Testing a 2-RDM bound against second-order perturbation theory: two C–C π bonds and one C–O σ bond of the anion [C-]#CO with its C2–O–H angle at 85°

The anion C₂HO⁻ (SMILES [C-]#CO, with its heavy atoms numbered from the left), with its C2–O–H angle set to 85°. It lies in the xy plane. Bond lengths in Å: C1–C2 1.22; C2–O 1.46. We keep 6 electrons in 6 localized RHF/6-31G orbitals, and freeze the other 16. Filled in the mean field: 1 = σ(C2–O), 2 = π(C1–C2), 3 = πz(C1–C2). Empty: 4 = π*(C1–C2), 5 = πz*(C1–C2), 6 = σ*(C2–O).

H = Σ h_pq E_pq + ½ Σ (pq|rs)(E_pq E_rs − δ_qr E_ps), where E_pq = a_p†a_q + b_p†b_q, and a and b annihilate up and down electrons. Our bounds are for this finite model, defined by these rounded integrals, with h_pq = h_qp, (pq|rs) = (qp|rs) = (rs|pq) and all others zero. Repulsion integrals under 2 were replaced by their mean field. All energies are in millihartree.
h11 = −2867, h22 = −2163, h33 = −2143, h44 = −1766, h55 = −1775, h66 = −2039, h12 = 27, h14 = −1, h16 = −226, h24 = 275, h26 = 2, h35 = 278, h46 = −9
(11|11) = 761, (11|22) = 361, (11|33) = 356, (11|44) = 354, (11|55) = 361, (11|66) = 691, (22|22) = 475, (22|33) = 433, (22|44) = 474, (22|55) = 440, (22|66) = 402, (33|33) = 472, (33|44) = 441, (33|55) = 474, (33|66) = 396, (44|44) = 519, (44|55) = 475, (44|66) = 395, (55|55) = 513, (55|66) = 403, (66|66) = 691
(12|12) = 15, (13|13) = 14, (14|14) = 16, (15|15) = 16, (16|16) = 188, (23|23) = 20, (24|24) = 131, (25|25) = 13, (26|26) = 20, (34|34) = 13, (35|35) = 132, (36|36) = 20, (45|45) = 20, (46|46) = 25, (56|56) = 26
(11|12) = −4, (11|14) = −5, (11|16) = −75, (11|24) = −112, (11|35) = −112, (11|46) = 4, (22|12) = −2, (22|14) = 3, (22|16) = 84, (22|24) = −29, (22|26) = −2, (22|35) = −23, (33|14) = 2, (33|16) = 83, (33|24) = −19, (33|35) = −23, (44|14) = 3, (44|16) = 80, (44|24) = 19, (44|26) = −2, (44|35) = 15, (55|14) = 2, (55|16) = 79, (55|24) = 9, (55|26) = −2, (55|35) = 13, (66|12) = −3, (66|14) = −4, (66|16) = −15, (66|24) = −123, (66|35) = −123, (66|46) = 3
(12|14) = −14, (12|24) = 3, (12|26) = 16, (12|35) = 2, (12|46) = −18, (13|15) = −14, (13|36) = 16, (13|56) = −18, (14|16) = 2, (14|26) = −16, (14|46) = 18, (15|36) = −16, (15|56) = 19, (16|24) = −35, (16|35) = −35, (16|46) = −3, (23|25) = −3, (23|34) = −2, (23|45) = 17, (24|35) = 105, (24|46) = −3, (25|34) = 13, (26|46) = −21, (34|45) = 2, (35|46) = −2, (36|56) = −21

To see why a bound on the energy E of the lowest singlet is loose, we weaken the correlation. Let F = Σ ε_p n_p, where ε is the diagonal of the Fock matrix, and replace H by F + λ(H − F). Does the bound get the energy right to second order in λ, and which conditions make it do so? The variational 2-RDM (two-electron reduced density matrix) lower bound, or bootstrap, is a semidefinite program. Its unknowns are the one- and two-body moments (expectation values), and it minimizes ⟨H⟩ under conditions that the true state meets. The moments that it finds, the minimizer, need not be those of any state. They can be taken real, and averaged over spin rotations and the changes of orbitals' signs that leave H unchanged. We start with the sum rules ⟨N⟩ = 6, ⟨E_pq N⟩ = 6⟨E_pq⟩ and ⟨S²⟩ = 0, and with ⟨O†O⟩ ≥ 0 for every O that removes two electrons (the P condition), adds two (Q) or moves one (G). At each step we try further conditions, shortlist them by their results, and from that list keep the cheapest that gains at least three quarters as much as the best, as λ → 0 when we aim at weak coupling and otherwise at λ = 1.

For orbital 1, say, α1 = a1†a1, β1 = b1†b1, α1′ = 1 − α1, n1 = E11, m1 = 2 − n1, and S1 is its spin. A configuration lists the number of electrons in each orbital. The upper bound comes from a trial state, here the lowest singlet eigenvector, at −8219.988. Its main configurations, with their weights rounded down, are 222000 93.7%, 211110 1.9%, 220020 1.4%, 202200 1.3%, 022002 0.91%, 121011 0.13%. Numbers are computed in floating point unless they are called proved. Proved bounds are rounded outwards. Unproved energies and gains can be off by 1 in their last digit, as we round them so that they add up. Working uses the printed numbers, an expectation value given without working uses the unrounded moments, and a 0 may be a small number rounded.

The ε_p = h_pp + Σ_i [2(pp|ii) − (pi|pi)], summed over filled i, are −701, −135, −127, 612, 614 and 711. The mean-field determinant has ⟨H⟩ = −8136.
Second-order perturbation theory lowers the energy by λ² times the sum over excitations of a squared matrix element divided by the rise in F. That is 4(105² − 105·13 + 13²)/1488 ≈ 26.42 for 23→45, 188²/2824 ≈ 12.52 for 11→66, 132²/1482 ≈ 11.76 for 33→55, 131²/1494 ≈ 11.49 for 22→44, 4(16² − (−16)·(−35) + 35²)/2153 ≈ 1.71 for 13→56, 4(16² − (−16)·(−35) + 35²)/2159 ≈ 1.71 for 12→46, 20²/1676 ≈ 0.24 for 33→66, 20²/1692 ≈ 0.24 for 22→66 and 0.44 for the rest, which add up to 66.53.

At λ = 1, ½ and ¼, the lowest singlet's energy less the determinant's, divided by λ², is −83.988, −73.567 and −69.757. The gaps that P, Q and G leave, divided by λ², are 5.432, 3.259 and 2.659. Their limit as λ → 0 comes from another semidefinite program, for the first- and second-order changes in the moments, and is 2.261. It isn't zero, so P, Q and G get even the second-order energy wrong.

Step 1. We aim at weak coupling, and look at λ = ¼, with the lowest eigenvector there as the trial state. We show a few of the moments, rounded, in units of 10⁻⁵. We mostly pick ones that differ a lot from the trial state's, or that a test below depends on.
moment | meaning | trial state | minimizer
m1m3 | holes in σ(C2–O) times holes in πz(C1–C2) | 5 | 40
m1n6 | holes in σ(C2–O) times electrons in σ*(C2–O) | 141 | 167
n4n6 | electrons in π*(C1–C2) times electrons in σ*(C2–O) | 5 | 45
n5n6 | electrons in πz*(C1–C2) times electrons in σ*(C2–O) | 5 | 42
E31² | a pair from σ(C2–O) to πz(C1–C2) | 19 | 35
E61² | a pair from σ(C2–O) to σ*(C2–O) | −3617 | −3888
E42E53 | electrons from π(C1–C2) to π*(C1–C2) and from πz(C1–C2) to πz*(C1–C2) | −6746 | −6933
Against the trial state, the minimizer changes the terms of H that move no electrons by +0.178. Among the others, it saves most on moving a pair from σ(C2–O) to σ*(C2–O) (−0.128), then two electrons from π(C1–C2) and πz(C1–C2) to π*(C1–C2) and πz*(C1–C2) (−0.096).
With K = n4 + n5 + n6 electrons excited, ⟨K(K − 1)⟩/⟨K⟩ would be 1 for double excitations alone. It is 1.00 in the trial state and 1.31 in the minimizer, whose excitations come in larger bunches.

To leading order, a double excitation's probability is the square of its amplitude, the moment that moves two electrons from given filled to given empty spin orbitals. So the sum of those squares, divided by half the number of excited electrons, should be at most 1 to that order. It is 0.998 in the trial state and 1.039 in the minimizer, which gets more amplitude than it pays for in excited electrons.

To find the numbered tests, we scan thousands of simple inequalities at the minimizer, and pick a few that it breaks, favouring short ones with a large estimated gain.

Erdahl's T1 condition is ⟨O†O + OO†⟩ ≥ 0 for any sum O of products of three annihilators. The three-body terms cancel.
(1) This tests the amplitude for moving a pair from σ(C2–O) to π(C1–C2) with the T1 operators u = a1b1a6, v = a2b2a6 and w = a3b3a6, writing (u,v) for ⟨u†v + vu†⟩.
(u,u) = ⟨α1β1α6 + α1′β1′α6′⟩ = ⟨α6 + α1′β1′ − α1′α6 − β1′α6⟩ = 42 + 40 − 42 − 41 = −1, which is already impossible
(v,v) = ⟨α2β2α6 + α2′β2′α6′⟩ = ⟨α6 + α2′β2′ − α2′α6 − β2′α6⟩ = 42 + 58 − 11 − 11 = 78
(w,w) = ⟨α3β3α6 + α3′β3′α6′⟩ = ⟨α6 + α3′β3′ − α3′α6 − β3′α6⟩ = 42 + 60 − 11 − 11 = 80
(u,v) = ⟨a2†b2†b1a1⟩ = 17
(u,w) = ⟨a3†b3†b1a1⟩ = 17
(v,w) = ⟨a3†b3†b2a2⟩ = 9
For O = 8u − v − w, (O,O) = 64(−1) + 78 + 80 − 16(17) − 16(17) + 2(9) = −432, which is impossible. The trial state gives 57.

T2 is like T1, but for products of a creator followed by two annihilators. T2′ extends T2 by letting each of its two squares add its own single annihilators, on any of the same orbitals, to O. Braces limit O to some orbitals. Three sets in braces give the orbitals for each of O's three factors. Doublet or quartet limits O to that spin. We can ask that a few orbitals have a positive reduced density matrix, with only the electron numbers and spins that the other orbitals can complete. Its higher moments are new unknowns, shared with any other condition on those orbitals.
A condition's cost is its number of Lagrange multipliers: one for an equation or inequality, and r(r + 1)/2 for each spin block with r rows, which makes 2034 for P, Q and G.
Several candidates are chosen in advance, with each factor on all the filled or all the empty orbitals. They include two blocks of T2′ that we already expect, together, to get the second order right. To search for good orbitals for another condition, we estimate the gains of many choices at the λ that we look at, solve with up to three of the most promising, and list the best at that λ. Other candidates may just take the orbitals of a numbered test. In all we solve with 18 conditions, and list 12.
condition | cost | gap/λ² at 1 | at ½ | at ¼ | as λ → 0
density matrix of {1,4,6} | 105 | 5.217 | 2.799 | 2.149 | 1.795
quartet T1 | 210 | 5.425 | 3.250 | 2.654 | 2.260
T1 on {1,2,3,6} | 220 | 5.080 | 2.680 | 1.976 | 1.576
density matrices of {1,3,6}, {1,4,6} and {1,5,6} | 315 | 4.953 | 2.259 | 1.626 | 1.382
T2′ on {4,6}†{1,2}{4,6} | 336 | 4.730 | 2.360 | 1.842 | 1.563
T1 on {1,2,3}{4,5,6}{4,5,6} | 423 | 3.123 | 0.800 | 0.355 | 0.183
T1 on {1,2,3}{1,2,3}{4,5,6} | 423 | 3.246 | 0.981 | 0.547 | 0.420
T2 on {4,5,6}†{1,2,3}{1,2,3} | 423 | 5.432 | 3.259 | 2.659 | 2.261
T2 on {1,4,6} | 423 | 5.419 | 3.206 | 2.622 | 2.244
T2′ on {1,2,3}†{4,5,6}{4,5,6} | 825 | 3.110 | 1.012 | 0.478 | 0.082
T2′ on {4,5,6}†{1,2,3}{1,2,3} | 825 | 3.866 | 1.369 | 0.737 | 0.311
T2′ on {1,2,3}†{4,5,6}{4,5,6} plus T2′ on {4,5,6}†{1,2,3}{1,2,3} | 1650 | 3.088 | 0.938 | 0.389 | 0.000
The cheapest that gets the second order right, to these digits, is T2′ on {1,2,3}†{4,5,6}{4,5,6} plus T2′ on {4,5,6}†{1,2,3}{1,2,3}. We keep T1 on {1,2,3}{4,5,6}{4,5,6}.

Step 2. We aim at weak coupling, and look at λ = ¼, with the lowest eigenvector there as the trial state. The unit is now 10⁻⁶.
moment | meaning | trial state | minimizer
m2n6 | holes in π(C1–C2) times electrons in σ*(C2–O) | 90 | 195
S2·S3 | spin correlation of π(C1–C2) and πz(C1–C2) | −146 | −107
S4·S5 | spin correlation of π*(C1–C2) and πz*(C1–C2) | −146 | −111
E21E64 | electrons from σ(C2–O) to π(C1–C2) and from π*(C1–C2) to σ*(C2–O) | 749 | 823
E51E63 | electrons from σ(C2–O) to πz*(C1–C2) and from πz(C1–C2) to σ*(C2–O) | 611 | 2307

The ratio of squared amplitudes to excited pairs is now 1.000.

(2) This tests the amplitude for moving two electrons from σ(C2–O) and π*(C1–C2) to π(C1–C2) and σ*(C2–O) with the T1 operators u = b1a2a6, v = a1b2a6 and w = a1b1a4.
(u,u) = ⟨β1α2α6 + β1′α2′α6′⟩ = ⟨α6 + β1′α2′ − β1′α6 − α2′α6⟩ = 399 + 36 − 337 − 41 = 57
(v,v) = ⟨α1β2α6 + α1′β2′α6′⟩ = ⟨α6 + α1′β2′ − α1′α6 − β2′α6⟩ = 399 + 36 − 366 − 56 = 13
(w,w) = ⟨α1β1α4 + α1′β1′α4′⟩ = ⟨α4 + α1′β1′ − α1′α4 − β1′α4⟩ = 1174 + 333 − 22 − 34 = 1451
(u,v) = ⟨−a1†b2†b1a2⟩ = −17
(u,w) = ⟨−a2†a6†a4a1⟩ = −291
(v,w) = ⟨a6†b2†b1a4⟩ = 121
For O = 4u − 3v + w, (O,O) = 16(57) + 9(13) + 1451 − 24(−17) + 8(−291) − 6(121) = −166, which is impossible. The trial state gives 350. Mixing in 166/516 ≈ 32% of the trial state would repair it, so alone it can close at most that much of the gap.

We solve with 14 conditions, and list 8.
condition | cost | gap/λ² at 1 | at ½ | at ¼ | as λ → 0
(2) alone | 1 | 3.120 | 0.799 | 0.352 | 0.182
density matrix of {3,5,6} | 105 | 3.104 | 0.800 | 0.354 | 0.181
T2 on {1,6}†{1,6}{2,4} | 172 | 2.986 | 0.781 | 0.317 | 0.145
T2′ on {1,6}†{1,6}{2,4} | 336 | 2.968 | 0.775 | 0.310 | 0.140
T2′ on {1,2,3}†{4,5,6}{4,5,6} | 825 | 2.272 | 0.506 | 0.144 | 0.024
T2′ on {4,5,6}†{1,2,3}{1,2,3} | 825 | 2.980 | 0.766 | 0.341 | 0.180
T2′ on {1,2,3}†{4,5,6}{4,5,6} plus T2′ on {4,5,6}†{1,2,3}{1,2,3} | 1650 | 2.259 | 0.505 | 0.139 | 0.000
T2 on {1,2,3}†{1,2,3}{4,5,6} | 1863 | 2.568 | 0.584 | 0.188 | 0.070
The cheapest that gets the second order right, to these digits, is T2′ on {1,2,3}†{4,5,6}{4,5,6} plus T2′ on {4,5,6}†{1,2,3}{1,2,3}. We keep T2′ on {1,2,3}†{4,5,6}{4,5,6}.

Step 3. We aim at full strength, and look at λ = 1. The unit is now 10⁻⁴.
moment | meaning | trial state | minimizer
m2 | holes in π(C1–C2) | 528 | 573
m3 | holes in πz(C1–C2) | 533 | 575
m1n6 | holes in σ(C2–O) times electrons in σ*(C2–O) | 416 | 444
E61m1 | an electron from σ(C2–O) to σ*(C2–O), times holes in σ(C2–O) | −13 | −20
E42E53 | electrons from π(C1–C2) to π*(C1–C2) and from πz(C1–C2) to πz*(C1–C2) | −2686 | −2855
Against the trial state, the minimizer changes the terms of H that move no electrons by +4.68. Among the others, it saves most on moving two electrons from π(C1–C2) and πz(C1–C2) to π*(C1–C2) and πz*(C1–C2) (−3.35).

(3) This tests the amplitude for moving an electron from σ(C2–O) to σ*(C2–O) with the T1 operators u = a1a6b6, v = a1b1a6 and w = a1a5b5.
(u,u) = ⟨α1α6β6 + α1′α6′β6′⟩ = ⟨α1′ − α1′α6 − α1′β6 + α6β6⟩ = 116 − 112 − 110 + 112 = 6
(v,v) = ⟨α1β1α6 + α1′β1′α6′⟩ = ⟨α6 + α1′β1′ − α1′α6 − β1′α6⟩ = 124 + 102 − 112 − 110 = 4
(w,w) = ⟨α1α5β5 + α1′α5′β5′⟩ = ⟨α1′ − α1′α5 − α1′β5 + α5β5⟩ = 116 − 11 − 13 + 168 = 260
(u,v) = ⟨b6†b1α1′ − b6†b1α6⟩ = −10 − (−3) = −7
(u,w) = ⟨a6†b6†b5a5⟩ = 26
(v,w) = ⟨−a5†b5†b1a6⟩ = 4
For O = 9u + 8v − w, (O,O) = 81(6) + 64(4) + 260 + 144(−7) − 18(26) − 16(4) = −538, which is impossible. The trial state gives 386. So alone it can close at most 538/924 ≈ 58% of the gap.

We solve with 11 conditions, and list 6.
condition | cost | gap/λ² at 1 | at ½ | at ¼ | as λ → 0
(3) alone | 1 | 2.192 | 0.506 | 0.144 | 0.024
T2′ on {4,5,6}†{1,2,3}{1,2,3} | 825 | 2.259 | 0.505 | 0.139 | 0.000
T1 on {1,2,3,4,6} | 875 | 1.862 | 0.433 | 0.133 | 0.021
doublet T2 on {1,2,4,6}†{1,6}{1,2,4,6} | 1176 | 2.146 | 0.474 | 0.138 | 0.017
T2 on {1,3,5,6}†{1,6}{3,5,6} | 1200 | 2.149 | 0.487 | 0.139 | 0.017
T2 on {4,5,6}†{1,2,3}{4,5,6} | 1863 | 2.217 | 0.485 | 0.127 | 0.004
The cheapest that gets the second order right, to these digits, is T2′ on {4,5,6}†{1,2,3}{1,2,3}. We keep T1 on {1,2,3,4,6}.

Step 4. We aim at full strength, and look at λ = 1.
moment | meaning | trial state | minimizer
m2 | holes in π(C1–C2) | 528 | 567
m3 | holes in πz(C1–C2) | 533 | 574
n4 | electrons in π*(C1–C2) | 526 | 563
E42² | a pair from π(C1–C2) to π*(C1–C2) | −2387 | −2463
E42E53 | electrons from π(C1–C2) to π*(C1–C2) and from πz(C1–C2) to πz*(C1–C2) | −2686 | −2841
Against the trial state, the minimizer changes the terms of H that move no electrons by +4.17. Among the others, it saves most on moving two electrons from π(C1–C2) and πz(C1–C2) to π*(C1–C2) and πz*(C1–C2) (−3.13), then a pair from π(C1–C2) to π*(C1–C2) (−1.00), then a pair from πz(C1–C2) to πz*(C1–C2) (−0.94).

We solve with 7 conditions, and list 5.
condition | cost | gap/λ² at 1 | at ½ | at ¼ | as λ → 0
quartet T1 | 210 | 1.862 | 0.432 | 0.132 | 0.021
T1 on {1,2,3}{1,2,3}{4,5,6} | 423 | 1.856 | 0.432 | 0.130 | 0.020
T2′ on {4,5,6}†{1,2,3}{1,2,3} | 825 | 1.856 | 0.431 | 0.126 | 0.000
density matrices of {1,3,5,6} and {2,3,4,5} | 1720 | 1.145 | 0.350 | 0.086 | 0.002
T1 on {1,2,3}{1,4,5,6}{2,3,4,5,6} | 2020 | 1.540 | 0.363 | 0.102 | 0.019
The cheapest that gets the second order right, to these digits, is T2′ on {4,5,6}†{1,2,3}{1,2,3}. We keep the density matrices of {1,3,5,6} and {2,3,4,5}.

At λ = 1 the gap is now 1.145, and the error in the second-order energy has gone from 2.261 to 0.002. Leaving out each addition in turn would lose 0.018, 0.237, 0.210 and 0.717 at λ = 1. For comparison, P, Q and G would leave 1.844 with all of T1 at a cost of 2695, or 0.547 with all of T2′ at a cost of 30201.

For the conditions that we kept, the Lagrange multipliers write H as a constant plus terms with nonnegative expectation values (a sum-of-squares certificate, too long to print). Rounding them and the trial state, checking in exact arithmetic and rounding the result outwards proves −8221.133 ≤ E ≤ −8219.987.
Evaluating the certificate in the trial state shows where the remaining gap is, rounded so as to add up: 0.013 in P, 0.024 in Q, 0.394 in G, 0.036 in T1 on {1,2,3}{4,5,6}{4,5,6}, 0.177 in T2′ on {1,2,3}†{4,5,6}{4,5,6}, 0.094 in T1 on {1,2,3,4,6} and 0.407 in the density matrices of {1,3,5,6} and {2,3,4,5}.